A two-dimensional donor with Rashba coupling, in an in-plane Zeeman field

In effective atomic units, H = ½p² + 2(σ_xp_y − σ_yp_x) − 0.25σ_x − 1/r, with Pauli matrices σ. Enclose E, the lowest level with odd parity under x → −x combined with σ_x, in the 2D continuum.

Bounds are rounded outwards (lower ones down, upper ones up). Gaps and percentages come from the printed numbers.

Without the attraction, H₀ has the lowest band ½p² − √((2p_y − 0.25)² + (2p_x)²). At its minimum the spin lies along the field, and the energy is E₀ = −2²/2 − 0.25 = −2.25. Below, a label (m, spin) stands for its normalized projection on the mirror sector, so that m = 0 with ↑ has the spinor (|↑⟩ − |↓⟩)/√2.

Absorbing the coupling into a matrix gauge field costs at most (4 + 4)/2, so the diamagnetic inequality gives E ≥ −2 − 4 − 0.25 = −6.25. Giving 0.245p² to the attraction puts its lowest level in this sector, n = 1/2, at −2/0.49. Then the band of H₀ − 0.245p² starts at −2²/1.02 − 0.25 = −851/204. Together, E ≥ −8.254. From above, the trial function e^(−λr) with n, m, spin = 1/2, 0, ↑ has ⟨H⟩ = 0.5λ² − 2λ + 0.25, and λ = 2 gives E ≤ −1.75.

To prove E ≥ ε, show that H − ε has no negative eigenvalue. For a share t of the kinetic energy, write H − ε = [t(p² + λ²)/2 − 1/r] + W. The bracket is diagonal in the Sturmians, which are Coulomb functions with the common exponent λ and ⟨1/r⟩ = 1. Its entries are tλn − 1, with n = radial nodes + |m| + ½, so only the first few are negative. If W ≥ 0, then W ≥ WP(PWP)⁻¹PW for any projector P (Aronszajn), and with P on a few Sturmians that leaves a finite matrix. For one function φ, with w = ⟨s, Wφ⟩ on each Sturmian s, the determinant changes sign, so that one negative eigenvalue is lifted, if ⟨φ, Wφ⟩ + Σw²/(tλn − 1) < 0. Sturmians left out of a table have w = 0.

Take t = 0.37, λ = 3.5 and ε = −5.7. Then the band of H₀ − 0.185p² starts at −2²/1.26 − 0.25 = −863/252. That is at least ε + tλ²/2 = −3.43375, so W ≥ 0. For the single Sturmian φ with n, m, spin = 1/2, 0, ↑,
  Wφ = [1.1025/r − 0.425 + 2(σ_xp_y − σ_yp_x) − 0.25σ_x]φ.
The table has each operator's element between s and φ at λ = 1. By scaling, w is their sum with the weights −0.425/3.5 ≈ −0.12143, 2 and −0.25/3.5 ≈ −0.071429, plus 1.1025 for s = φ.
s (n, m, spin) | overlap | σ_xp_y − σ_yp_x | σ_x | w | tλn − 1 | w²/(tλn − 1)
1/2, 0, ↑ | 1/2 | 0 | −1/2 | 1.077 | −0.3525 | −3.291
3/2, 0, ↑ | −1/2 | 0 | 1/2 | 0.02500 | 0.9425 | 6.6e-4
3/2, 1, ↓ | 0 | √2/2 | 0 | 1.414 | 0.9425 | 2.121
The last column and ⟨φ, Wφ⟩ = 1.077 add up to −0.092 < 0. That lifts the bracket's only negative entry, so E ≥ −5.7.

A mixture φ = Σ c·s does better, at t = 0.41, λ = 2.5 and ε = −4.99. Then the band of H₀ − 0.205p² starts at −2²/1.18 − 0.25 = −859/236. That covers ε + tλ²/2 = −3.70875. With ⟨X⟩ for ⟨s, Xφ⟩ at λ = 2.5,
  w = ⟨s, Wφ⟩ = 1.475·n·c + 1.865⟨1⟩ + 2⟨σ_xp_y − σ_yp_x⟩ − 0.25⟨σ_x⟩.
s (n, m, spin) | c | ⟨1⟩ | ⟨σ_xp_y − σ_yp_x⟩ | ⟨σ_x⟩ | w | tλn − 1 | w²/(tλn − 1)
1/2, 0, ↑ | 15 | 2.600 | −4.243 | −2.600 | 8.076 | −0.4875 | −133.8
3/2, 0, ↑ | 2 | −1.4000 | −1.2247 | 1.4000 | −0.9854 | 0.5375 | 1.807
3/2, 1, ↑ | 0 | 0 | 0 | −3.2536 | 0.8134 | 0.5375 | 1.231
3/2, 1, ↓ | −6 | −3.2536 | 11.314 | 0 | 3.285 | 0.5375 | 20.08
5/2, 0, ↑ | −1 | −1.8000 | 4.2426 | 1.8000 | 0.9907 | 1.5625 | 0.63
5/2, 1, ↑ | 0 | 0 | 0 | 1.0785 | −0.2696 | 1.5625 | 0.047
5/2, 1, ↓ | −1 | 1.0785 | 2.4495 | 0 | 3.223 | 1.5625 | 6.648
7/2, 0, ↑ | 0 | 0.6000 | 1.225 | −0.6000 | 3.719 | 2.5875 | 5.345
7/2, 1, ↑ | 0 | 0 | 0 | 0.5657 | −0.1414 | 2.5875 | 0.0077
7/2, 1, ↓ | 0 | 0.5657 | −1.732 | 0 | −2.409 | 2.5875 | 2.243
Here Σ cw = 95.25 and the last column sums to −95.76. Their total is negative, so E ≥ −4.99.

Now P takes all Sturmians with n ≤ N. The upper bound is Rayleigh–Ritz's in the same shells, with its own λ, and both are checked in interval arithmetic.
N | functions | λ | t | lower | upper | gap/binding | seconds, given λ
1/2 | 1 | 3.5 | 0.37 | −5.70 | −1.7 | 1.5 | 0.009
3/2 | 4 | 3 | 0.36 | −5.10 | −4.62 | 0.18 | 0.009
5/2 | 9 | 3 | 0.35 | −4.917 | −4.830 | 0.033 | 0.009
9/2 | 25 | 3 | 0.34 | −4.88120 | −4.8791 | 8.0e-4 | 0.01
13/2 | 49 | 3 | 0.34 | −4.880259 | −4.880214 | 1.7e-5 | 0.01
19/2 | 100 | 3 | 0.34 | −4.88023870 | −4.88023857 | 4.9e-8 | 0.02
The binding energy obeys 2.63023857 ≤ E₀ − E ≤ 2.63023870, and relative gaps use its lower end. The earlier lower bounds fall short of the best upper one by 52% (diamagnetic inequality), 128% (shared kinetic energy), 31% (one-function projection) and 4.2% (mixture).

Perturbation theory from −2 adds 0.25 at first order, and −4 (|m| = 1) at second order. Its total, −5.750, is below the best lower bound by 33% of the binding energy.

Keeping only the lowest angular momenta, at N = 13/2 and the same λ, with t searched afresh:
max abs(m) | its weight in ψ at N = 19/2 (uncertified) | lower | upper
0 | 0.6523 | −5.59 | −1.7
1 | 0.3468 | −4.8816 | −4.8770
2 | 8.9e-4 | −4.880261 | −4.880208
3 | 1.6e-6 | −4.880259 | −4.880214
4 | 2.4e-9 | −4.880259 | −4.880214

The best Ritz function's moments (uncertified), with the first trial's in brackets, are ⟨1/r⟩ ≈ 4.69 (4.00), ⟨r⟩ ≈ 0.404 (0.500), ⟨σ_xp_y − σ_yp_x⟩ ≈ −2.69 (0) and ⟨σ_x⟩ ≈ −0.602 (−1.00).

Varying a factor on the coupling:
factor | E₀ | binding at least | at most
0.3 | −0.43 | 1.6905 | 1.6906
0.7 | −1.23 | 2.2133 | 2.2137
1 | −2.25 | 2.6302 | 2.6303
1.4 | −4.17 | 3.1643 | 3.1644

The sector's lowest level of H + gσ_x is concave in g, and its slope is the mean ⟨σ_x⟩. So the chords between lower bounds at ±g and E ≤ −4.88023857 enclose that mean.
g | lower at g | lower at −g | mean ≥ | ≤
0.07 | −4.92304997 | −4.83887459 | −0.612 | −0.590
0.007 | −4.88445650 | −4.87603535 | −0.6026 | −0.6004
0.0008 | −4.88072000 | −4.87975758 | −0.60179 | −0.60123